Sums of squares for a spin-½ chain with XXZ, ZXX, XX and X terms

Each site n ∈ ℤ has a spin ½, with Pauli matrices Xₙ, Yₙ, Zₙ, and

H = Σₙ [−XₙXₙ₊₁Zₙ₊₂ − ZₙXₙ₊₁Xₙ₊₂ − 0.5 XₙXₙ₊₁ + 0.25 Xₙ].

Bound the ground-state energy per site, e, by writing H as a constant plus squares.

Bounds are rounded outwards (lower ones down, upper ones up), but values after ≈ are rounded to the nearest. Gaps come from the printed numbers.

Term by term, e ≥ −2.75. Anticommuting terms do better, with a term shared among its translates where that helps: (−0.5X₁X₂Z₃ − 0.5X₂X₃Z₄ − 0.5X₃X₄)² = 0.75 and (−(1/3)Z₁X₂X₃ − (1/3)Z₂X₃X₄ − (1/3)Z₃X₄X₅)² = 1/3, which leaves 0.25X₁, so e ≥ −0.25 − √0.75 − √(1/3) ≥ −1.694.

A square A†A has a nonnegative mean, and a Pauli string's lies in [−1, 1]. Write ≃ for equality once summed over translates.
A = 5 − Z₃ − 2X₂X₃ − 2Z₁X₂X₃ − 2Z₂X₃X₄ − 2Z₃X₄X₅ has A†A = 42 + 8Z₁ − 10Z₃ − 20X₂X₃ + 4X₄X₅ − 20Z₁X₂X₃ − 20Z₂X₃X₄ − 20Z₃X₄X₅ ≃ 42 − 2Z₁ − 16X₁X₂ − 60Z₁X₂X₃.
B = 9 + 3X₃ + X₂Z₃ − 2X₃X₄ + X₁Z₃ − 3X₁X₂Z₃ − 3X₂X₃Z₄ − 2X₃X₄Z₅ has B†B = 118 − 6X₁ − 6X₂ + 54X₃ − 12X₄ + 8Z₅ + 2X₁X₂ + 18X₂Z₃ − 36X₃X₄ − 12X₄Z₅ + 18X₁Z₃ − 18X₂Z₄ − 54X₁X₂Z₃ − 54X₂X₃Z₄ − 36X₃X₄Z₅ ≃ 118 + 30X₁ + 8Z₁ − 34X₁X₂ + 6X₁Z₂ − 144X₁X₂Z₃.
The summand of H is then ≃ (1/60) A†A + (1/144) B†B − 547/360 + (1/24) X₁ − (1/45) Z₁ + (1/360) X₁X₂ − (1/24) X₁Z₂, so e ≥ −547/360 − 1/24 − 1/45 − 1/360 − 1/24 = −293/180 ≈ −1.6278.

A better choice:
C = 9 − Z₃ − 4X₂X₃ − 3Z₁X₂X₃ − 5Z₂X₃X₄ − 4Z₃X₄X₅ has C†C = 148 + 24Z₁ − 18Z₃ − 72X₂X₃ + 8X₄X₅ − 54Z₁X₂X₃ − 90Z₂X₃X₄ − 72Z₃X₄X₅ ≃ 148 + 6Z₁ − 64X₁X₂ − 216Z₁X₂X₃.
D = 11 + 3X₃ + 2X₂Z₃ − 3X₃X₄ + 2X₁Z₃ − 2X₁X₂Z₃ − 4X₂X₃Z₄ − 3X₃X₄Z₅ has D†D = 176 − 8X₁ − 8X₂ + 66X₃ − 18X₄ + 18Z₅ + 8X₁X₂ + 44X₂Z₃ − 66X₃X₄ − 18X₄Z₅ + 44X₁Z₃ − 24X₂Z₄ − 44X₁X₂Z₃ − 88X₂X₃Z₄ − 66X₃X₄Z₅ ≃ 176 + 32X₁ + 18Z₁ − 58X₁X₂ + 26X₁Z₂ + 20X₁Z₃ − 198X₁X₂Z₃.
E = 6 + 2X₃ − Z₃ − X₃X₄ − 2X₁X₂Z₃ − 2X₂X₃Z₄ − 2X₃X₄Z₅ has E†E = 54 + 24X₃ − 12Z₃ − 4X₄ + 4Z₅ + 4X₁X₂ − 12X₃X₄ − 8X₄Z₅ − 8X₂Z₄ − 24X₁X₂Z₃ − 24X₂X₃Z₄ − 24X₃X₄Z₅ ≃ 54 + 20X₁ − 8Z₁ − 8X₁X₂ − 8X₁Z₂ − 8X₁Z₃ − 72X₁X₂Z₃.
The summand of H is then ≃ 0.0046 C†C + 0.00231 D†D + 0.0075 E†E − 1.49236 + 0.02608 X₁ − 0.00918 Z₁ − 0.01162 X₁X₂ − 0.00006 X₁Z₂ + 0.0138 X₁Z₃ − 0.00262 X₁X₂Z₃ − 0.0064 Z₁X₂X₃, so e ≥ −1.56212, after subtracting the sizes of the leftover strings.

Matrix-product states of bond dimension χ give e ≤ −1.419 (χ = 2), −1.4528 (χ = 4) and −1.4533 (χ = 8 to 32). From its unrounded means, the best has ⟨C†C⟩ = 9.4, ⟨D†D⟩ = 7.8 and ⟨E†E⟩ = 2.8. With their weights these contribute 0.043 + 0.018 + 0.021 = 0.082 to its excess of about 0.109 over −1.56212, and the leftover strings the rest. The best product state found has −1.3429, which puts the correlation energy at about 0.1104. Gaps to −1.4533 below are fractions of that.

A semidefinite program finds the best squares built from all strings, of limited length, in a window of sites, with leftover terms of H bounded by their size:

most factors | most sites spanned | window | strings | e ≥ | gap | time
1 | 1 | 4 | 13 | −2.75 | 12× | 0.01 s
1 | 1 | 12 | 37 | −2.75 | 12× | 0.02 s
2 | 2 | 4 | 40 | −1.609 | 141% | 0.02 s
2 | 2 | 10 | 112 | −1.578 | 113% | 0.3 s
2 | 3 | 6 | 100 | −1.481 | 25% | 0.2 s
3 | 3 | 4 | 112 | −1.606 | 138% | 0.1 s
3 | 3 | 6 | 208 | −1.4615 | 7.4% | 2 s
2 | 3 | 10 | 184 | −1.471 | 16% | 2 s

So −1.4615 ≤ e ≤ −1.4533. The lower bound comes from the row (3, 3, 6), by a separate certificate that is not printed. The row (2, 3, 6) falls from −1.481 to −1.534 when the squares may not use Xₙ anywhere, −1.497 without ZₙXₙ₊₁, −1.497 without XₙZₙ₊₁, −1.495 without ZₙXₙ₊₂, −1.495 without XₙZₙ₊₂, −1.488 without XₙXₙ₊₁, −1.486 without XₙYₙ₊₁ and −1.486 without YₙXₙ₊₁. Other strings, which it uses no more than these, were not tested.

uncertified mean | best row's optimum | trial state
XₙXₙ₊₁Zₙ₊₂ | 0.471 | 0.458
ZₙXₙ₊₁Xₙ₊₂ | 0.471 | 0.458
XₙXₙ₊₁ | 0.634 | 0.659
Xₙ | −0.811 | −0.828
Zₙ | 0.426 | 0.436
XₙZₙ₊₁ | −0.439 | −0.445
XₙZₙ₊₂ | −0.454 | −0.450